The vorticity at which a superconducting ring nucleates in a non-uniform field

The linearized Ginzburg–Landau operator H = (−i∇ − A)² acts on the continuum ring 1/2 < r < 1, with ψ = 0 at r = 1/2 and ∂ψ/∂r = 0 at r = 1. The field is B = 8 − 8r², in the hole too, so A_φ = 4r − 2r³. Which angular factor e^(imφ) has the lowest level E, and what is E?

Bounds are rounded outwards (lower ones down, upper ones up). Gaps come from the printed numbers.

The enclosed flux is Φ = 4r² − 2r⁴ quanta, and sector m has the potential (m − Φ)²/r². Since 0.875 ≤ Φ ≤ 2, any m < 0 or m > 2 has a higher potential everywhere than the nearer of those two, and can't be lowest. Put r = 1/2 + ½x and call the radial function f(x). For f > 0 obeying the boundary conditions, a sector's lowest level lies within the range of Hf/f (Barta). When its numerator and denominator are expanded in x^j(1 − x)^(n − j), with n the larger degree, Hf/f is a weighted mean of the ratios of their coefficients. Numerical solutions suggest separating the sectors at 8.

m = 2: Hf = [−(64 + 128x + 64x²)f″ − (64 + 64x)f′ + (81 − 216x + 108x² + 120x³ − 74x⁴ − 40x⁵ + 12x⁶ + 8x⁷ + x⁸)f]/(16 + 32x + 16x²), with f′(1) = 0.
  f = x(94 − 47x + 21x² − 55x³ + 60x⁴ − 32x⁵ + 7x⁶), f′ = 94 − 94x + 63x² − 220x³ + 300x⁴ − 192x⁵ + 49x⁶,
  Hf/f = (11582 + 10001x + 31669x² − 57827x³ + 26764x⁴ + 13706x⁵ − 13139x⁶ + 5650x⁷ − 5354x⁸ + 269x⁹ + 1063x¹⁰ − 239x¹¹ − 112x¹² + 24x¹³ + 7x¹⁴)/(1504 + 2256x + 336x² − 960x³ − 464x⁴ + 528x⁵ + 48x⁶ − 288x⁷ + 112x⁸).
The ratios are 11582/1504 ≈ 7.70, 172149/23312 ≈ 7.38, 1215644/166528 ≈ 7.30, 5318127/726496 ≈ 7.32, 15934689/2161872 ≈ 7.37, 34405920/4641056 ≈ 7.41, 55101328/7411824 ≈ 7.43, 66515712/8945760 ≈ 7.44, 60926592/8201104 ≈ 7.43, 42246720/5683984 ≈ 7.43, 21885056/2932112 ≈ 7.46, 8226432/1091712 ≈ 7.54, 2120192/277312 ≈ 7.65, 334080/43008 ≈ 7.77, 24064/3072 ≈ 7.83, all below 8.

m = 0: Hf = [−(64 + 64x)f″ − 64f′ + (49 + 119x + 53x² − 61x³ − 45x⁴ + 5x⁵ + 7x⁶ + x⁷)f]/(16 + 16x).
  f = x(2 − x), f′ = 2 − 2x,
  Hf/f = (354 + 189x − 13x² − 175x³ − 29x⁴ + 55x⁵ + 9x⁶ − 5x⁷ − x⁸)/(32 + 16x − 16x²).
The ratios are 354/32 ≈ 11.06, 3021/272 ≈ 11.11, 11222/992 ≈ 11.31, 23540/2032 ≈ 11.58, 30296/2560 ≈ 11.83, 24368/2032 ≈ 11.99, 11936/992 ≈ 12.03, 3264/272 ≈ 12.00, 384/32 ≈ 12.00, all above 8.

m = 1: Hf = [−(64 + 128x + 64x²)f″ − (64 + 64x)f′ + (1 − 24x + 140x² + 56x³ − 90x⁴ − 40x⁵ + 12x⁶ + 8x⁷ + x⁸)f]/(16 + 32x + 16x²).
  f = x(90 − 45x − 4x² + 3x³), f′ = 90 − 90x − 12x² + 12x³,
  Hf/f = (13146 + 10851x + 10604x² − 4233x³ − 11252x⁴ + 646x⁵ + 3408x⁶ + 70x⁷ − 438x⁸ − 41x⁹ + 20x¹⁰ + 3x¹¹)/(1440 + 2160x − 64x² − 800x³ + 32x⁴ + 48x⁵).
The ratios are 13146/1440 ≈ 9.13, 155457/18000 ≈ 8.64, 842144/100736 ≈ 8.36, 2748588/333424 ≈ 8.24, 5976928/725728 ≈ 8.24, 9046256/1091376 ≈ 8.29, 9677952/1157696 ≈ 8.36, 7289664/866576 ≈ 8.41, 3777920/448704 ≈ 8.42, 1281088/153088 ≈ 8.37, 255744/30976 ≈ 8.26, 22784/2816 ≈ 8.09, all above 8.

So the ground state has m = 2. Polynomials fitted to flatten Hf/f about the numerical energies, checked exactly, for it and for m = 1, which lies about 0.730 higher:
degree | E ≥ | E ≤ | m = 1 level ≥ | ≤ | E's gap/splitting | seconds
3 | 7.2 | 13.1 | 7.4 | 9.0 | 8.1 | 0.01
4 | 6.1 | 10.7 | 8.04 | 8.78 | 6.3 | 0.02
6 | 7.36 | 7.80 | 8.22 | 8.39 | 0.60 | 0.02
8 | 7.561 | 7.583 | 8.2986 | 8.3036 | 0.030 | 0.02
11 | 7.57132 | 7.57158 | 8.301030 | 8.301082 | 3.6e-4 | 0.03
15 | 7.57144756 | 7.57144807 | 8.301055776 | 8.301055855 | 7.0e-7 | 0.04

The candidate sectors' lowest levels are about 11.893 (m = 0), 8.301 (m = 1) and 7.571 (m = 2).

The lowest sector as B is scaled:
factor | m | lower | upper
0.3 | 1 | 7.7345 | 7.7346
0.55 | 1 | 7.4327 | 7.4328
0.85 | 1 | 7.8099 | 7.8100
1 | 2 | 7.5714 | 7.5715
1.1 | 2 | 7.5098 | 7.5099
So E is lower at factor 0.55 than at 0.3, although the field is stronger.